Finite-size gap criteria for a spin-1 chain with a polarized valence bond

On an infinite chain with the spin-1 states |+⟩, |0⟩, |−⟩, Ω has amplitudes ⋯A(s₁)A(s₂)⋯, where
A(+) = [[0,4], [0,0]]
A(0) = [[2,0], [0,−3]]
A(−) = [[0,0], [−1,0]]
In H = Σhᵢ, each h projects 2 adjacent sites on the kernel of their density matrix in Ω. Bound the bulk gap Δ.

All bounds are rounded outwards (lower ones down, upper ones up). The percentage width comes from the printed bounds, as does the percentage after “at least”, which is rounded down.

The entries of A(s₁)A(s₂) give the 2-site states that occur in Ω:
(1,1): −4|+−⟩ + 4|00⟩
(1,2): −12|+0⟩ + 8|0+⟩
(2,1): 3|0−⟩ − 2|−0⟩
(2,2): 9|00⟩ − 4|−+⟩
They span 4 of 9 dimensions. Products of length 2 span all 2×2 matrices and 3 sites have exactly 4 zero-energy states. So on any longer stretch those differ only by their end indices, and Ω is the infinite chain's only one. The range of h is the orthogonal complement, spanned by these orthogonal vectors (squared norms in brackets):
φ₁ = |++⟩ (1)
φ₂ = |−−⟩ (1)
φ₃ = 2|+0⟩ + 3|0+⟩ (13)
φ₄ = 4|+−⟩ + 4|00⟩ + 9|−+⟩ (113)
φ₅ = 2|0−⟩ + 3|−0⟩ (13)

H² is H plus anticommutators, and only those of overlapping terms can be negative. Projectors obey {h₁,h₂} ≥ −c(h₁ + h₂), where c² is the largest eigenvalue x < 1 of h₁h₂. Its distinct blocks with such an x above 0, with the inner products of the unnormalized vectors:
φ₁|0⟩, φ₃|+⟩ against |0⟩φ₁, |+⟩φ₃: [[0,2], [3,6]]; (169x − 36)(x − 1) = 0; x = 36/169
φ₁|−⟩, φ₃|0⟩, φ₄|+⟩ against |−⟩φ₁, |0⟩φ₃, |+⟩φ₄: [[0,0,4], [0,6,8], [9,12,36]]; (12769x − 1296)(169x − 36)(x − 1) = 0; x = 36/169
φ₃|−⟩, φ₄|0⟩, φ₅|+⟩ against |−⟩φ₃, |0⟩φ₄, |+⟩φ₅: [[0,12,4], [18,16,12], [9,18,0]]; x = 0.163
So c ≤ 6/13: H² ≥ (1 − 2c)H gives Δ ≥ 1/13.

Finite-size criteria. Let εₘ be the least nonzero level of m consecutive terms. Here ε₆ ≥ 0.2325, so for weights wⱼ the translates of (Σwⱼhⱼ)² sum to at least ε₆(Σwⱼ)²H/6, by Cauchy–Schwarz. That sum counts the products of terms n apart with weight qₙ = Σwⱼwⱼ₊ₙ. Compared with q₁H², it lacks only products of commuting terms, which are ≥ 0, and h² = h bounds its excess.
Knabe's flat weights: w = (1, 1, 1, 1, 1, 1), q = (6, 5, 4, 3, 2, 1), so 5H² + H ≥ (6²/6)·0.2325H, and Δ ≥ 0.079.
Gosset and Mozgunov's j(m + 1 − j): w = (3, 5, 6, 6, 5, 3), q = (140, 126, 96, 61, 30, 9), so 126H² + 14H ≥ (28²/6)·0.2325H, and Δ ≥ 0.13.

The transfer map E(X) = ΣA(s)XA(s)ᵀ is [[4,16], [1,9]] on X₁₁,X₂₂ and −6 on X₁₂ (likewise transposed). From (x + 6)²(x² − 13x + 20) = 0 its top eigenvalue is λ = (13 + √89)/2, with left eigenvector L = diag(1, 7.217) and right R = diag(1, 0.4511). The next in modulus is −6, so the correlation length is 1.60.

Upper bound. Superpose, with phases zˣ = e^(ikx), the states in which site x has B in place of A, where B(+) = 2e₂₂, B(0) = e₂₁, B(−) = 0 in matrix units eᵢⱼ. A term of H feels only the copies with B under it, and each φ with N ≠ 0 contributes (from unrounded λ, L and R, here and below):
φ | N = ⟨φ|BA + zAB⟩ | tr(N†LNR)/‖φ‖²
φ₁ | 8ze₁₂ | 28.87
φ₃ | 8ze₁₁ − 18ze₂₂ | 86.06
φ₄ | −12ze₂₁ | 9.197
The sum 124.1, over λ²tr(LR) = 535.4, is the energy per site: 0.2318 at k = π. Copies 0,1,2,3 sites apart overlap by 0.424, −0.227, 0.121, −0.0649, and the Fourier sum of all overlaps is the squared norm per site, 1.399. So Δ ≤ 0.166. The single mode Σₓe^(ikx)(Oₓ − ⟨O⟩)Ω with O = |0⟩⟨+| and k = π gives 0.250. Optimizing B on 1, 2, 3, 4, 5 sites (8, 24, 72, 216, 648 parameters, 2 s) gives Δ ≤ 0.1654, 0.1635, 0.1632, 0.1632, 0.1632 at k = π.

The lower bounds from each length follow. A semidefinite program also finds a γ for which H² − γH splits into positive m-term pieces and positive distant products, so Δ ≥ γ.
m | largest matrix | εₘ ≥ | Knabe | Gosset–Mozgunov | unknowns in the program | γ | seconds
2 | 7 | 7/13 | 1/13 | 1/13 | 5 | 0.0778 | 0.03
3 | 19 | 0.3725 | 0.0587 | 0.100 | 59 | 0.139 | 0.07
4 | 51 | 0.2971 | 0.0628 | 0.115 | 525 | 0.1551 | 0.4
5 | 141 | 0.2567 | 0.0708 | 0.124 | 4407 | 0.1605 | 22
6 | 393 | 0.2325 | 0.079 | 0.13 | – | not run | 0.4

So 0.1605 ≤ Δ ≤ 0.1632, a width of 1.7% of the upper bound. The level ε₆ exceeds Δ by at least 42%.

Multiplying A(0) by t and rebuilding h gives these brackets, from γ on 4 terms and B on 4 sites:
t | correlation length | Δ
1/3 | 2.75 | 0.0567 to 0.0575
1/2 | 1.18 | 0.255 to 0.256
1 | 1.60 | 0.155 to 0.164
2 | 2.34 | 0.0825 to 0.0843
3 | 2.44 | 0.0780 to 0.0785